The best order of 7 unequal parallel dipoles in a linear harmonic trap

7 classical particles move on the x axis: 3 of kind A (moment q = 1, trap energy x²), 2 of kind B (moment q = 3, trap energy 0.5x²), 1 of kind C (moment q = 3, trap energy 2x²) and 1 of kind D (moment q = 4, trap energy 1.5x²). A pair at distance r adds qq′/r³. Find the order in the ground state, and enclose its energy E₀.

Bounds, including the cost of other orders, are rounded outwards (lower ones down, upper ones up), and the closest rival's energy down and its slack up. Percentages come from the printed bounds.

Clusters first. Write each trap energy as kx²/2. The k total 15, so Lagrange's identity bounds the trap energy below by Σ_pairs kk′r²/30, and each pair can be minimized alone.
pair | number | energy | best r | minimum
AA | 3 | (2/15)r² + 1/r³ | 1.623 | 0.5851
AB | 6 | (1/15)r² + 3/r³ | 2.322 | 0.5991
AC | 3 | (4/15)r² + 3/r³ | 1.76 | 1.3763
AD | 3 | (1/5)r² + 4/r³ | 1.974 | 1.2994
BB | 1 | (1/30)r² + 9/r³ | 3.323 | 0.6134
BC | 2 | (2/15)r² + 9/r³ | 2.518 | 1.4091
BD | 2 | (1/10)r² + 12/r³ | 2.825 | 1.3303
CD | 1 | (2/5)r² + 12/r³ | 2.141 | 3.0563
So E₀ ≥ 22.52. The sum of a triple's three such pair energies has the minimum (certified as below) AAA 2.318 (×1), AAB 2.112 (×6), ACA 4.207 (×3), AAD 4.000 (×3), BAB 1.945 (×3), BAC 3.911 (×6), BAD 3.613 (×6), ACD 7.089 (×3), BCB 3.683 (×1), BDB 3.682 (×1), BCD 6.512 (×2). Each pair lies in 5 triples, and dividing the total by 5 gives E₀ ≥ 26.44. The 35 clusters of 4, divided by 10, give 30.24. The 21 clusters of 5, divided by 10, give 33.95.

In a fixed order each pair energy is convex in x′ − x, so it lies above its tangent at trial positions, a constant force 3qq′/r⁴. The particles then decouple. With G the net force on one from the others, minimizing kx²/2 − Gx gives E ≥ E_trial − Σ (kx − G)²/(2k) for that whole order. Take BAACADB at −3.43, −2.08, −1.24, −0.23, 0.78, 1.91, 3.71. For each later particle, a row gives the distance, the pair energy and the force on that particle.
B₁ | 1.35, 1.2193, 2.71 | 2.19, 0.2856, 0.391 | 3.2, 0.2747, 0.257 | 4.21, 0.0402, 0.029 | 5.34, 0.0788, 0.044 | 7.14, 0.0247, 0.01
A₂ | 0.84, 1.6872, 6.026 | 1.85, 0.4738, 0.768 | 2.86, 0.0427, 0.045 | 3.99, 0.063, 0.047 | 5.79, 0.0155, 0.008
A₃ | 1.01, 2.9118, 8.649 | 2.02, 0.1213, 0.18 | 3.15, 0.128, 0.122 | 4.95, 0.0247, 0.015
C₄ | 1.01, 2.9118, 8.649 | 2.14, 1.2244, 1.717 | 3.94, 0.1471, 0.112
A₅ | 1.13, 2.7722, 7.36 | 2.93, 0.1193, 0.122
D₆ | 1.8, 2.0576, 3.429
particle | G | kx | slack
B₁ | −3.441 | −3.43 | 6.1×10⁻⁵
A₂ | −4.184 | −4.16 | 0.00014
A₃ | −2.549 | −2.48 | 0.0012
C₄ | −0.804 | −0.92 | 0.0017
A₅ | 1.421 | 1.56 | 0.0048
D₆ | 5.861 | 5.73 | 0.0029
B₇ | 3.696 | 3.71 | 9.8×10⁻⁵
The rows' pair energies sum to 1.9233 + 2.2822 + 3.1858 + 4.2833 + 2.8915 + 2.0576, and the trap adds 24.8149. The minimum for BAACADB is therefore in [41.427, 41.439].

trial for BAACADB | lower | upper | gap/E₀
equal spacing 1.2 from −3.7, matched to the equilibrium | −124 | 48 | 415%
equilibrium rounded to 0.1 | 39.1 | 41.6 | 6.0%
equilibrium rounded to 0.01 | 41.427 | 41.439 | 0.029%
equilibrium rounded to 0.001 | 41.43767 | 41.43824 | 0.0014%
Measured from the final upper bound, the cluster bounds leave 46%, 36%, 27% and 18%.

The closest rival, BACAADB, taken at −3.41, −2.04, −0.94, 0.05, 0.82, 1.93, 3.73, has the unbalanced forces −0.016, 0.229, −0.262, −0.055, −0.125, 0.269, −0.051, so it can't go below its energy less its slack, 41.621 − 0.040 = 41.581. Certifying all 210 orders (up to reflection) at their equilibria, in interval arithmetic, took 0.4 s. The table has the lowest 14 and the highest two.
rank | order | spacings | E, at least
1 | BAACADB | 1.35, 0.84, 1.01, 1.01, 1.13, 1.80 | 41.43821
2 | BACAADB | 1.37, 1.09, 0.99, 0.77, 1.12, 1.79 | 41.619
3 | BAAACDB | 1.34, 0.83, 0.78, 0.99, 1.43, 1.80 | 41.997
4 | BCAAADB | 1.72, 1.02, 0.76, 0.76, 1.11, 1.79 | 42.376
5 | BACADAB | 1.37, 1.09, 1.00, 1.08, 1.15, 1.37 | 42.53
6 | BAACDAB | 1.35, 0.84, 1.01, 1.36, 1.15, 1.37 | 42.79
7 | BADAACB | 1.36, 1.15, 1.06, 0.76, 1.02, 1.72 | 43.20
8 | BAADCAB | 1.34, 0.83, 1.07, 1.35, 1.09, 1.37 | 43.51
9 | BAADACB | 1.34, 0.83, 1.07, 1.06, 1.03, 1.72 | 43.73
10 | BBAACAD | 1.62, 1.13, 0.79, 0.99, 1.02, 1.20 | 44.19
11 | BBACAAD | 1.62, 1.15, 1.03, 0.99, 0.79, 1.18 | 44.21
12 | BAAADCB | 1.34, 0.82, 0.77, 1.05, 1.38, 1.72 | 44.25
13 | BBAAACD | 1.61, 1.13, 0.78, 0.76, 0.99, 1.51 | 44.86
14 | BBCAAAD | 1.63, 1.46, 0.99, 0.75, 0.78, 1.17 | 44.88
209 | AADBBAC | 0.85, 1.04, 1.26, 1.17, 0.92, 1.00 | 69.17
210 | AAABBDC | 0.84, 0.75, 0.91, 1.17, 1.26, 1.35 | 69.85
The first equilibrium's energy is at most 41.43822. So 41.43821 ≤ E₀ ≤ 41.43822, and the ground state is BAACADB. Any inequivalent order costs at least 0.18 more, about 0.43% of E₀.